Density-matrix bounds for triplet FeSi as its bond stretches, (10e, 9o)

The bond length is set to r = 1.8, 2.13, 2.6, 3.1 and 3.6 Å. At each point H is the Coulomb Hamiltonian of 10 electrons in the 9 natural orbitals of a ³A₂ CASSCF/cc-pVDZ solution, with 15 inner orbitals (9 a₁, 3 b₁, 3 b₂) kept full. This finite model is defined by its integrals in double precision, and its lower bounds say nothing about the continuum.

Orbitals at 2.13 Å (C2v labels; main atomic weights):
1 (a₁): Si 3sσ
2 (a₁): σ; Si 3p 51%, Fe 4s 29%
3 (b₂), 4 (b₁): π; Fe 3d 62%, Si 3p 36%
5 (a₁): σ on Fe; Fe 3d 77%, Fe 4s 20%
6 (a₂): Fe 3dδ
7 (b₁), 8 (b₂): π*; Si 3p 58%, Fe 3d 38%
9 (a₁): σ*; Si 3p 45%, Fe 4s 38%

E(r) is H's lowest triplet eigenvalue, in millihartree (mEh) from −1550.991 hartree. The correlation energy will mean its depth below Φ, the high-spin determinant of these orbitals with most weight in that state. How do the lower bounds hold up along this path, and what do they prove about its shape?

Energy bounds are rounded outwards (lower ones down, upper ones up). The gaps and percentages that follow come from the printed numbers.

⟨H⟩ is linear in the one- and two-electron density matrices (the moments), so its minimum under conditions that every state obeys is a lower bound, here certified in interval arithmetic. The minimizing moments are called the optimum. With annihilators a, occupations n = a†a and their total N, ⟨B†B⟩ ≥ 0 for any linear combination B of monomials aa (D), a†a† (Q) or a†a (G). For aaa (T1) or a†aa (T2), the three-electron terms cancel in ⟨B†B + BB†⟩ ≥ 0. With S_z = S = 1, the sum rules are ⟨X(N↑ − 6)⟩ = ⟨X(N↓ − 4)⟩ = ⟨XS₊⟩ = 0 for X = 1 or a†a.

Full CI gives the trial state Ψ (³A₂), which is numerically exact, so the gaps below are the lower bounds' own slack.
r | natural occupations | weight of Φ | correlation energy | E ≤
1.8 Å | 1.99 1.85 1.77 1.77 1.02 1.00 0.23 0.23 0.13 | 0.69 | 278 | −259.44
2.13 Å | 1.99 1.72 1.48 1.48 1.00 1.00 0.52 0.52 0.29 | 0.36 | 335 | −335.20
2.6 Å | 2.00 1.67 1.21 1.21 1.00 1.00 0.79 0.79 0.34 | 0.16 | 439 | −351.97
3.1 Å | 2.00 1.74 1.10 1.10 1.00 1.00 0.90 0.90 0.26 | 0.12 | 519 | −335.989
3.6 Å | 2.00 1.86 1.04 1.04 1.00 1.00 0.96 0.96 0.14 | 0.11 | 575 | −322.278
At 2.13 Å, 2.6 Å, 3.1 Å and 3.6 Å, Φ is a poor reference. It may lie well above the Hartree–Fock determinant, which would make the relative gaps there look smaller.

Lower bounds, with each gap as a share of the correlation energy:
r | DQ | DQG | DQG+T1 | DQG+T1+T2
1.8 Å | −2610 (846%) | −290.2 (11%) | −280.9 (7.7%) | −264.70 (1.9%)
2.13 Å | −2998 (795%) | −360.7 (7.6%) | −351.00 (4.7%) | −339.76 (1.4%)
2.6 Å | −3365 (686%) | −366.98 (3.4%) | −360.69 (2.0%) | −354.16 (0.50%)
3.1 Å | −3558 (621%) | −346.90 (2.1%) | −341.91 (1.1%) | −336.769 (0.15%)
3.6 Å | −3451 (544%) | −327.76 (0.95%) | −324.41 (0.37%) | −322.385 (0.019%)
mean seconds | 1.3 | 1.6 | 3.2 | 26

Next is the DQG optimum, uncertified. An eigenvalue is the least value of a condition's mean square over B with coefficients of norm 1 (– if above −10⁻⁵).
r | DQG gap | largest difference from Ψ's occupations | T1 eigenvalue | T2 eigenvalue | gap closed by T1
1.8 Å | 30.76 | 0.040 | −0.025 | −0.038 | 30%
2.13 Å | 25.5 | 0.048 | −0.033 | −0.056 | 38%
2.6 Å | 15.01 | 0.053 | −0.044 | −0.075 | 42%
3.1 Å | 10.911 | 0.050 | −0.045 | −0.079 | 46%
3.6 Å | 5.482 | 0.034 | −0.041 | −0.095 | 61%

At 1.8 Å, where the DQG gap is largest in mEh, Ψ has the leading weights |222211000⟩ 0.692, |220211200⟩ 0.037, |222011020⟩ 0.037 (digits are occupations of that point's natural orbitals, in order). The DQG optimum violates T1, for example on orbitals 3 [π], 6 [Fe 3dδ] and 7 [π*]. Take B₁ = a₆↓a₃↓a₃↑ and B₂ = a₇↓a₆↑a₃↓ (braces are anticommutators).
rounded mean of | Ψ | DQG
{B₁†, B₁} = n₃↑n₃↓n₆↓ + (1−n₃↑)(1−n₃↓)(1−n₆↓) = 1 − n₃↑ − n₃↓ − n₆↓ + n₃↑n₃↓ + n₃↑n₆↓ + n₃↓n₆↓ | 0.080 | 0.077
{B₂†, B₂} = n₃↓n₆↑n₇↓ + (1−n₃↓)(1−n₆↑)(1−n₇↓) | 0.028 | 0.037
{B₁†, B₂} = −[n₃↓ + (1−n₃↓)]a†₃↑a†₆↓a₇↓a₆↑ = −a†₃↑a†₆↓a₇↓a₆↑ | 0.043 | 0.060
In the last column the cross term's size exceeds the Cauchy–Schwarz limit √(0.077×0.037) = 0.053. For B = 2B₁ − 3B₂, ⟨B†B + BB†⟩ = 4×0.077 + 9×0.037 − 12×0.060 = −0.079, against 0.056 in Ψ. Alone, this 2×2 block gains next to nothing.

That optimum also violates T2, for example on orbitals 4 [π], 6 [Fe 3dδ] and 7, 8 [π*]. Take B₁ = a†₇↑a₈↓a₆↑ and B₂ = a†₇↑a₆↓a₄↑.
rounded mean of | Ψ | DQG
{B₁†, B₁} = n₆↑(1−n₇↑)n₈↓ + (1−n₆↑)n₇↑(1−n₈↓) = n₇↑ − n₆↑n₇↑ + n₆↑n₈↓ − n₇↑n₈↓ | 0.085 | 0.109
{B₂†, B₂} = n₄↑n₆↓(1−n₇↑) + (1−n₄↑)(1−n₆↓)n₇↑ | 0.047 | 0.024
{B₁†, B₂} = [(1−n₇↑) + n₇↑]a†₆↑a†₈↓a₆↓a₄↑ = a†₆↑a†₈↓a₆↓a₄↑ | −0.043 | −0.060
In the last column the cross term's size exceeds the Cauchy–Schwarz limit √(0.109×0.024) = 0.051. For B = B₁ + 2B₂, ⟨B†B + BB†⟩ = 0.109 + 4×0.024 − 4×0.060 = −0.035, against 0.101 in Ψ. Alone, this 2×2 block gains next to nothing.

At 2.13 Å, Ψ has the leading weights |222211000⟩ 0.355, |222111100⟩ 0.087, |221211010⟩ 0.087. The DQG optimum violates T1, for example on orbitals 2 [σ] and 6 [Fe 3dδ]. For B = a₆↓a₆↑a₂↓, {B†, B} = n₂↓n₆↑n₆↓ + (1−n₂↓)(1−n₆↑)(1−n₆↓) = 1 − n₂↓ − n₆↑ − n₆↓ + n₂↓n₆↑ + n₂↓n₆↓ + n₆↑n₆↓ has the rounded mean 0.000 in Ψ, but −0.010 in that optimum. Alone, this inequality gains next to nothing.

That optimum also violates T2, for example on orbitals 5 [σ on Fe], 6 [Fe 3dδ] and 9 [σ*]. Take B₁ = a†₆↓a₉↑a₅↓ and B₂ = a†₆↑a₉↑a₅↑.
rounded mean of | Ψ | DQG
{B₁†, B₁} = n₅↓(1−n₆↓)n₉↑ + (1−n₅↓)n₆↓(1−n₉↑) = n₆↓ − n₅↓n₆↓ + n₅↓n₉↑ − n₆↓n₉↑ | 0.096 | 0.077
{B₂†, B₂} = n₅↑(1−n₆↑)n₉↑ + (1−n₅↑)n₆↑(1−n₉↑) | 0.071 | 0.027
{B₁†, B₂} = −[n₉↑ + (1−n₉↑)]a†₅↓a†₆↑a₆↓a₅↑ = −a†₅↓a†₆↑a₆↓a₅↑ | −0.081 | −0.055
In the last column the cross term's size exceeds the Cauchy–Schwarz limit √(0.077×0.027) = 0.046. For B = B₁ + 2B₂, ⟨B†B + BB†⟩ = 0.077 + 4×0.027 − 4×0.055 = −0.035, against 0.056 in Ψ. Alone, this 2×2 block gains next to nothing.

At 3.6 Å, Ψ has the leading weights |221111110⟩ 0.151, |222211000⟩ 0.108, |221211100⟩ 0.101. The DQG optimum violates T1, for example on orbitals 5 [Fe 3dσ] and 9 [partly outer Fe pσ]. For B = a₉↓a₅↓a₅↑, {B†, B} = n₅↑n₅↓n₉↓ + (1−n₅↑)(1−n₅↓)(1−n₉↓) = 1 − n₅↑ − n₅↓ − n₉↓ + n₅↑n₅↓ + n₅↑n₉↓ + n₅↓n₉↓ has the rounded mean 0.000 in Ψ, but −0.013 in that optimum. Alone, this inequality gives E ≥ −327.73, closing 0.5% of the gap.

One point's lower bound and another's upper bound enclose E(3.6 Å) − E(2.6 Å), which the trial energies put at 29.692.
conditions | at least | at most | width over that
DQG | −327.76 − (−351.97) = 24.21 | −322.278 − (−366.98) = 44.702 | 69%
DQG+T1 | −324.41 − (−351.97) = 27.56 | −322.278 − (−360.69) = 38.412 | 37%
DQG+T1+T2 | −322.385 − (−351.97) = 29.585 | −322.278 − (−354.16) = 31.882 | 7.7%
DQG+T1 proves that 2.6 Å is the lowest of these points in this orbital space, whereas DQG cannot rule out 2.13 Å. That order need not hold for the real molecule.